The mixture A₂₀B₄ in a one-dimensional trap, with contact forces

20 bosons A of mass 4 and four bosons B of mass 1 move in ℝ, each with p²/2m + ½mx² (ħ = ω = 1). A pair at distance r has V = 0 for AA, V = −0.2δ(r) for AB and V = −0.2δ(r) for BB. E is the ground-state energy.

Bounds, including those on the pairs' levels, are rounded outwards (lower ones down, upper ones up). The gap and percentages come from the printed numbers.

The total mass is 80 + 4 = 84. Post's identity makes H − 1/2 a sum of pair terms ½wp² + ½kr² + V, with k = mm′/84 and w = (m + m′)²/(84mm′). For gδ(r) the lowest level is η√(wk), where 2Γ(¾ − η/2)/Γ(¼ − η/2) = −γ and γ = g/(w³k)^¼.
pair | number | k | w | √(wk) | γ | η | level ≥
AA | 190 | 4/21 | 1/21 | 0.09524 | 0 | 0.5000 | 0.0476
AB | 80 | 1/21 | 25/336 | 0.05952 | −3.00528 | −4.4887 | −0.2672
BB | 6 | 1/84 | 1/21 | 0.02381 | −5.9397 | −17.6329 | −0.4199
So E ≥ 0.5 + 190 × 0.0476 − 80 × 0.2672 − 6 × 0.4199 = −14.3514.

The internal kinetic energy of A₂₀ and B₄ can be reshared, since any normalized mix of pᵢ − P/N, pⱼ − P′/N′ and two species' relative momentum is conjugate to r, with P and P′ their total momenta. A share s from N bosons of total mass M gives like pairs w = 4s/M, and n unlike pairs √w = Σ√(s(N − 1)²/Mn) + √((M + M′)²/84MM′n). A gives 0.35 (was 20/21) to AA and 0.65 (was 1/21) to AB; B gives 0.84 (was 20/21) to AB and 0.16 (was 1/21) to BB (20 ms to optimize).
pair | w, rounded down | √(wk) | γ | η | level ≥
AA | 0.35 × 1/20 ≥ 0.017500 | 0.05774 | 0 | 0.5000 | 0.0288
AB | [√(0.65 × 361/6400) + √(0.84 × 9/320) + √(21/6400)]² ≥ 0.16197 | 0.08782 | −1.6769 | −1.3285 | −0.1167
BB | 0.16 × 1 ≥ 0.16000 | 0.04364 | −2.3934 | −2.8224 | −0.1232
Now E ≥ 0.5 + 190 × 0.0288 − 80 × 0.1167 − 6 × 0.1232 = −4.1032.

From above take exp(−½Σar²), with a = 0.236 for AA, 0.219 for AB and 0.12 for BB. A pair has ⟨r²⟩ = (1/2)R and ⟨δ⟩ = 1/√(πR), where R is its resistance in a network of conductances a. Modes within A have stiffness 20 × 0.236 + 4 × 0.219 = 5.596 and within B have stiffness 20 × 0.219 + 4 × 0.12 = 4.86. Energies are rounded up.
pair | R | (1/4)a(1/m + 1/m′) | (1/4)kR | ⟨V⟩ | all such pairs
AA | 2/5.596 ≈ 0.3574 | 0.0295 | 0.0171 | 0 | 8.8540
AB | (19/20)/5.596 + (3/4)/4.86 + 1/17.52 ≈ 0.3812 | 0.0685 | 0.0046 | −0.1827 | −8.7680
BB | 2/4.86 ≈ 0.41152 | 0.0600 | 0.0013 | −0.1758 | −0.6870
With the centre of mass, E ≤ −0.1010.

So −4.1032 ≤ E ≤ −0.1010. The gap 4.0022 is 25% of the trial state's Σ|⟨V⟩| = 15.7, and resharing closed 72% of Post's. Gaussians of the unrounded widths overshoot the reshared levels by totals of 0.1029 for AA, 3.5867 for AB and 0.2754 for BB, leaving 0.0372 for the trial state's extra kinetic energy and rounding.

Changing only AB gives:
V for AB | A's share to AB | Post | reshared | upper
0.2δ(r) | 0.12 | 12.680 | 14.574 | 17.997
−0.1δ(r) | 0.33 | 2.080 | 4.994 | 6.451
−0.4δ(r) | 0.933 | −78.960 | −30.283 | −17.989